Interstitial ordering on the pyrochlore lattice, with V₁, V₂ and Y

The infinite pyrochlore lattice has sites (0,0,0), (1,1,0), (1,0,1), (0,1,1), repeated with periods (2,2,0), (2,0,2) and (0,2,2), with metric R² = x² + y² + z². Each site has an occupation n = 0 or 1, and H = Σ V nᵢnⱼ + Σ Y nᵢnⱼnₖnₗ, counting each pair once, with couplings labelled by symmetry class. The particles model guest atoms in the octahedral sites of a spinel framework, ignoring any lower symmetry of the host. Y acts on every image of the regular tetrahedron (0,0,0), (1,1,0), (1,0,1), (0,1,1) (1/2 per site).

class | R² | example | pairs per site
1 | 2 | (0,0,0) to (1,1,0) | 3
2 | 6 | (0,0,0) to (2,−1,1) | 6

Bound the least energy per site E₀ at each filling θ from 0 to 1, for (V₁, V₂, Y) = (5, −3, −1), (4, 1, 2) and (−20, 5, 7).

With spatial averages θ = ⟨n⟩, P = ⟨nᵢnⱼ⟩ and U = ⟨nᵢnⱼnₖnₗ⟩, the energy per site is E = 3V₁P₁ + 6V₂P₂ + (1/2)YU. An inequality that holds in every state of a small cluster can be averaged over all the cluster's symmetry images. That makes it a linear constraint on these moments in any configuration, periodic or not. Below, a, b, c, … are the values on a cluster's sites, in order, and brackets give the classes of their pairs. Coexisting domains of two structures attain the chord between their points (θ, E). Kanamori's method proves a chord to be E₀ by writing E minus the chord as a sum of nonnegative terms.

For (5, −3, −1), E = 15P₁ − 18P₂ − (1/2)U. A search of periodic cells suggests these structures, with moments (θ, P₁, P₂, U):
I: the empty lattice; (0, 0, 0, 0); E = 0
II: particles only at (0,0,0), (2,3,1), (3,1,2), (1,2,3), with periods (4,0,0), (0,4,0), (0,0,4) (16-site cell); (1/4, 0, 1/8, 0); E = −9/4
III: particles only where 2x + y ≡ 0, 1 mod 4 (8-site cell); (1/2, 1/6, 1/3, 0); E = −7/2
IV: vacancies only at (0,0,0), (3,2,1), (1,3,2), (2,1,3), with periods (4,0,0), (0,4,0), (0,0,4) (16-site cell); (3/4, 1/2, 5/8, 0); E = −15/4
V: the full lattice; (1, 1, 1, 1); E = −7/2

On the triangle a (0,0,0), b (1,1,0), c (2,−1,1) [ab in class 1; ac, bc in 2], the integer N = a+b−c has ⟨N⟩ = θ and ⟨N²⟩ = 3θ + 2P₁ − 4P₂, so N(N−1) ≥ 0 gives L₁ = θ + P₁ − 2P₂ ≥ 0.
On the regular tetrahedron a (0,0,0), b (1,1,0), c (1,0,1), d (0,1,1), add these lines, whose means follow the arrows:
  ab + ac + ad + bc + bd + cd → 6P₁
  −6abcd → −6U
Over 2⁴ states the least sum is 0, so L₂ = P₁ − U ≥ 0.
Chord I–II is exact, as E + 9θ = 9L₁ + (1/2)L₂ + (11/2)P₁ ≥ 0.
On the sites of L₂, add:
  −(a + b + c + d) → −4θ
  ab + ac + ad + bc + bd + cd → 6P₁
  −3abcd → −3U
Over 2⁴ states the least sum is −1, so L₃ = 1 − 4θ + 6P₁ − 3U ≥ 0.
Chord II–III is exact, as E − (−5θ − 1) = 9L₁ + L₃ + (5/2)U ≥ 0.
On the regular tetrahedron a (0,0,0), b (1,1,0), c (1,0,1), d (0,1,1) [all pairs in class 1; abcd in U], L₄ = ⟨a(1−b)(1−c)(1−d) + (1−a)(1−c)(1−d) + (1−a)(1−b)(1−d) + (1−a)(1−b)(1−c)⟩ = 3 − 8θ + 6P₁ − U ≥ 0.
Chord III–IV is exact, as E − (−θ − 3) = 9L₁ + L₄ + (1/2)U ≥ 0.
On (0,0,0), (1,1,0) [in class 1], L₅ = ⟨(1−a)(1−b)⟩ = 1 − 2θ + P₁ ≥ 0.
Chord IV–V is exact, as E − (θ − 9/2) = 9L₁ + (1/2)L₄ + 3L₅ ≥ 0.

So at chemical potential μ the ground state has θ = 1/4 for −9 < μ < −5, θ = 1/2 for −5 < μ < −1 and θ = 3/4 for −1 < μ < 1. A linear program at fixed θ also bounds E₀, starting from the range that the one-site moment leaves each term alone (Fréchet's inequalities). The table gives its bound at the θ of II, III and IV as larger clusters are admitted, and the worst gap there, relative to the 87/32 by which III beats a random arrangement with the same θ, which has E = −25/32.

θ | 1/4 | 1/2 | 3/4 | gap
each term alone (Fréchet) | −37/8 | −37/4 | −51/8 | 211%
plus L on ≤ 3 sites | −19/8 | −19/4 | −33/8 | 46%
plus L on ≤ 4 sites | −9/4 | −7/2 | −15/4 | 0

For (4, 1, 2), E = 12P₁ + 6P₂ + U. The candidates are:
I: θ = 0, E = 0
VI: particles only where x − y − z ≡ 2 mod 4 (4-site cell); (1/4, 0, 0, 0); E = 0
VII: particles only where y ≡ 0 mod 2 (4-site cell); (1/2, 1/6, 1/6, 0); E = 3
VIII: vacancies only where x − y + z ≡ 2 mod 4 (4-site cell); (3/4, 1/2, 1/2, 0); E = 9
V: θ = 1, E = 19

Chord I–VI is exact, as E = 12P₁ + 6P₂ + U ≥ 0.
On the tetrahedron a (−1,−1,0), b (0,0,0), c (1,0,1), d (0,1,1) [ab, bc, bd, cd in 1; ac, ad in 2], N = a+b+c+d has ⟨N⟩ = 4θ and ⟨N²⟩ = 4θ + 8P₁ + 4P₂, so (N−1)(N−2) ≥ 0 gives L₆ = 1 − 4θ + 4P₁ + 2P₂ ≥ 0.
Chord VI–VII is exact, as E − (12θ − 3) = 3L₆ + U ≥ 0.
On the sites of L₆, N = a+b+c+d has ⟨N⟩ = 4θ and ⟨N²⟩ = 4θ + 8P₁ + 4P₂, so (N−2)(N−3) ≥ 0 gives L₇ = 3 − 8θ + 4P₁ + 2P₂ ≥ 0.
Chord VII–VIII is exact, as E − (24θ − 9) = 3L₇ + U ≥ 0.
On (0,0,0), (2,−1,1) [in class 2], L₈ = ⟨(1−a)(1−b)⟩ = 1 − 2θ + P₂ ≥ 0.
On the sites of L₂, add:
  a + b + c + d → 4θ
  −(ab + ac + ad + bc + bd + cd) → −6P₁
  2abcd → 2U
Over 2⁴ states the least sum is 0, so L₉ = 2θ − 3P₁ + U ≥ 0.
Chord VIII–V is exact, as E − (40θ − 21) = 15L₅ + 6L₈ + L₉ ≥ 0.
So θ = 1/4 for 0 < μ < 12, θ = 1/2 for 12 < μ < 24 and θ = 3/4 for 24 < μ < 40.

For (−20, 5, 7), E = −60P₁ + 30P₂ + (7/2)U. The candidates are:
I: θ = 0, E = 0
IX: particles only where x + y − z ≡ 0 mod 8 (8-site cell); (3/8, 1/4, 1/8, 0); E = −45/4
X: vacancies only at (0,0,0), (3,3,0), (3,0,3), (0,3,3), with periods (4,0,0), (0,4,0), (0,0,4) (16-site cell); (3/4, 5/8, 1/2, 3/8); E = −339/16
V: θ = 1, E = −53/2

On (−1,−1,0), (0,0,0), (1,0,1) [ab, bc in 1; ac in 2], (a−b+c)(a−b+c−1) ≥ 0 gives L₁₀ = θ − 2P₁ + P₂ ≥ 0.
Chord I–IX is exact, as E + 30θ = 30L₁₀ + (7/2)U ≥ 0.
On a cluster of 10 sites, optimized weights (not listed), checked on all 2¹⁰ states, give L₁₁ = 2 + 9θ − 29P₁ + 17P₂ + 3U ≥ 0.
Chord IX–X is not proved: E − (−(53/2)θ − 3/2) = (5/4)L₉ + (69/4)L₁₀ + (3/4)L₁₁ ≥ 0 falls 3/16 short, at moments (3/7, 2/7, 1/7, 0) for which no structure was found.
Chord X–V is exact, as E − (−(85/4)θ − 21/4) = (21/4)L₈ + (7/2)L₉ + (99/4)L₁₀ ≥ 0.
At θ = 3/8 the linear program's bound, with Fréchet's inequalities always kept, drops from −45/4 to −3663/272 without L₁₀. No other single L matters there.

The searches whose results were kept took 0.5 s, with candidate clusters and inequalities already listed.